A Landau-level droplet of 20 bosons at L = 12 with Gaussian repulsion: bounds from pair numbers

20 bosons in the plane are restricted to one Landau level, with orbitals of angular momentum 0, 1, 2, … and total angular momentum L = 12, which leaves 77 states. A pair of relative angular momentum m (even) has the energy V_m = (1/2)^m, as for a Gaussian potential in the lowest level. Bound the least interaction energy E.

After allowing for any numerical error, bounds are rounded outwards (lower ones down, upper ones up).

The energy is Σ V_m n_m, where n_m ≥ 0 is the mean number of pairs with that m, so conditions on the n_m bound it from below. The m of the 190 pairs sum to 20/2 times the part of L that isn't in the centre of mass, so Σ m n_m ≤ 20·12/2 = 120, a mean m ≤ 12/19. The optimum, on the convex hull of V_m, is n₀ = 130 and n₂ = 60, with V₀ = 1 and V₂ = 0.25, so E ≥ 130·1 + 60·0.25 → 145.00.

The guiding-centre structure factor at wave number √x is a mean square. Averaged over directions, that says S(x) = 10 exp(x/2) + Σ n_m L_m(x) ≥ 0, with Laguerre's L_m. That optimum satisfies this at all 19 points tried, so nothing is gained.

From above, the best single configuration, in the orbitals 0¹⁶ 3⁴ (exponents are occupations), has n₀, n₂, …, n₁₂ ≈ 137.88, 49.13, 1.13, 1.88, 0, 0, 0 and, from all its unrounded n_m, E ≤ 150.26. Diagonalization gives 130.00, 60.00, 0, 0, 0, 0, 0 and E ≤ 145.01. So the pair bound is already sharp, to within 10⁻⁶ before rounding.

For L = 9 to 14, the best of these methods, rerun at each L, put E in [156.25, 156.26], [152.50, 152.51], [148.75, 148.76], [145.00, 145.01], [141.25, 141.26], [137.50, 137.51]. So it falls strictly on reaching L = 10, 11, 12, 13 and 14, where the lowest state can't be a centre-of-mass excitation.